Which solvable potential comes closest to a harmonic trap with a Gaussian dimple in five dimensions?

In the continuum in five dimensions, H = −½∇² + V(r) (ħ = 1, unit mass), with V(r) = r²/2 − 20e^(−8r²). With n radial nodes, bound the levels (n = 0, ℓ = 0), (n = 1, ℓ = 0), (n = 0, ℓ = 2) and (n = 1, ℓ = 1) by pointwise comparison with solvable potentials. Errors, in brackets, are relative to the kinetic energy.

Bounds are rounded outwards (lower ones down, upper ones up); bounds on U − W may have an extra margin. Errors and the gap come from the printed numbers.

Let U be V plus the centrifugal term. If U − W ≥ c everywhere, min–max puts each level above c plus W's level, and U − W ≤ c puts it below. Each c is proved in interval arithmetic, for rounded parameters. Only some of the forms tried are listed. On each side the last is the best, leaving aside any that barely improves on a simpler one. Errors are measured from the middle of the node count's interval.

For n = 0, ℓ = 0, U = r²/2 − 20e^(−8r²) + 1/r², and a validated node count gives 2.361 < E < 2.362, with a kinetic energy near 1.51.
- The Coulomb form, W = ½[s(s − 1)/r² − b/r], has the level ½[−b²/(2n + 2s)²]. With s = 2 and b = 8.11: W = 1/r² − 4.055/r and U − W ≥ 3.814, tightest at r ≈ 0.29 and 1.6. Adding ½[−(8.11/4)²] ≈ −2.055 gives E ≥ 1.75 (40%).
- Kratzer, with s = 1.65 and b = 4.56: W = 0.53625/r² − 2.28/r and U − W ≥ 2.843, tightest at r ≈ 0.34 and 1.4. Adding ½[−(4.56/3.3)²] ≈ −0.955 gives E ≥ 1.88 (32%).
- The pseudoharmonic form, W = ½[s(s − 1)/r² + b²r²], has the level ½[b(4n + 2s + 1)]. With s = 0.92 and b = 0.777: W = −0.0368/r² + 0.3018645r² and U − W ≥ 0.906, tightest at r ≈ 0.38 and 1.5. Adding ½[0.777·2.84] ≈ 1.103 gives E ≥ 2.00 (24%).
- Oscillator, with s = 2 and b = 1: W = 1/r² + 0.5r² and U − W ≤ 0, tightest at r = ∞. Adding ½[1·5] ≈ 2.500 gives E ≤ 2.50 (9.2%).
- From above, the search found no gain from moving s away from 2 in the oscillator form.
The gap is 33%. This is how far the two best curves lie from U:
r | 0.46 | 0.86 | 1.4 | 1.9 | 2.5
probability inside r | 2% | 15% | 53% | 84% | 98%
pseudoharmonic, below | 0.356 | 0.589 | 0.011 | 0.096 | 0.498
oscillator, above | 3.680 | 0.054 | 3×10⁻⁶ | 6×10⁻¹² | under 10⁻¹²

For n = 1, ℓ = 0, U = r²/2 − 20e^(−8r²) + 1/r², and a validated node count gives 4.222 < E < 4.223, with a kinetic energy near 2.70.
- Coulomb, with s = 2 and b = 10.4: W = 1/r² − 5.2/r and U − W ≥ 4.502, tightest at r ≈ 1.7. Adding ½[−(10.4/6)²] ≈ −1.5022 gives E ≥ 2.99 (46%).
- Pseudoharmonic, with s = 1.05 and b = 0.953: W = 0.02625/r² + 0.4541045r² and U − W ≥ 0.422, tightest at r ≈ 0.36 and 2.1. Adding ½[0.953·7.1] ≈ 3.383 gives E ≥ 3.80 (16%).
- Oscillator, with s = 2 and b = 1: W = 1/r² + 0.5r² and U − W ≤ 0, tightest at r = ∞. Adding ½[1·9] ≈ 4.500 gives E ≤ 4.50 (10%).

For n = 0, ℓ = 2, U = r²/2 − 20e^(−8r²) + 6/r², and a validated node count gives 4.49892 < E < 4.49893, with a kinetic energy near 2.25.
- Coulomb, with s = 4 and b = 16: W = 6/r² − 8/r and U − W ≥ 5.999, tightest at r ≈ 2.0. Adding ½[−(16/8)²] ≈ −2.000 gives E ≥ 3.99 (23%).
- Pseudoharmonic, with s = 3.71 and b = 0.954: W = 5.02705/r² + 0.455058r² and U − W ≥ 0.4182, tightest at r ≈ 0.36 and 2.2. Adding ½[0.954·8.42] ≈ 4.0163 gives E ≥ 4.434 (2.9%).
- The Morse form, W = ½[α²b²(e^(−2α(r − s)) − 2e^(−α(r − s)))], has the level ½[−α²(b − n − ½)²] if b > n + ½, on the whole line, which only lowers it. With α = 0.51, s = 1.86 and b = 7.99: W = 8.302405005[e^(−1.02(r − 1.86)) − 2e^(−0.51(r − 1.86))] and U − W ≥ 11.7426, tightest at r ≈ 2.4. Adding ½[−(0.51·7.49)²] ≈ −7.2958 gives E ≥ 4.446 (2.4%).
- Oscillator, with s = 4 and b = 1: W = 6/r² + 0.5r² and U − W ≤ 0, tightest at r = ∞. Adding ½[1·9] ≈ 4.50000 gives E ≤ 4.5000 (0.048%).

For n = 1, ℓ = 1, U = r²/2 − 20e^(−8r²) + 3/r², and a validated node count gives 5.4696 < E < 5.4697, with a kinetic energy near 2.80.
- Coulomb, with s = 3 and b = 15.9: W = 3/r² − 7.95/r and U − W ≥ 5.974, tightest at r ≈ 2.0. Adding ½[−(15.9/8)²] ≈ −1.975 gives E ≥ 3.99 (53%).
- Pseudoharmonic, with s = 2.58 and b = 0.971: W = 2.0382/r² + 0.4714205r² and U − W ≥ 0.331, tightest at r ≈ 0.36 and 2.4. Adding ½[0.971·10.16] ≈ 4.933 gives E ≥ 5.26 (7.5%).
- Morse, with α = 0.5, s = 1.6 and b = 8.94: W = 9.99045[e^(−(r − 1.6)) − 2e^(−0.5(r − 1.6))] and U − W ≥ 12.257, tightest at r ≈ 1.0 and 2.7. Adding ½[−(0.5·7.44)²] ≈ −6.919 gives E ≥ 5.33 (5.0%).
- Oscillator, with s = 3 and b = 1: W = 3/r² + 0.5r² and U − W ≤ 0, tightest at r = ∞. Adding ½[1·11] ≈ 5.5000 gives E ≤ 5.500 (1.1%).

By these comparisons, the step from (n = 1, ℓ = 0) up to (n = 0, ℓ = 2) is between −0.06 and 0.70, which leaves their order open.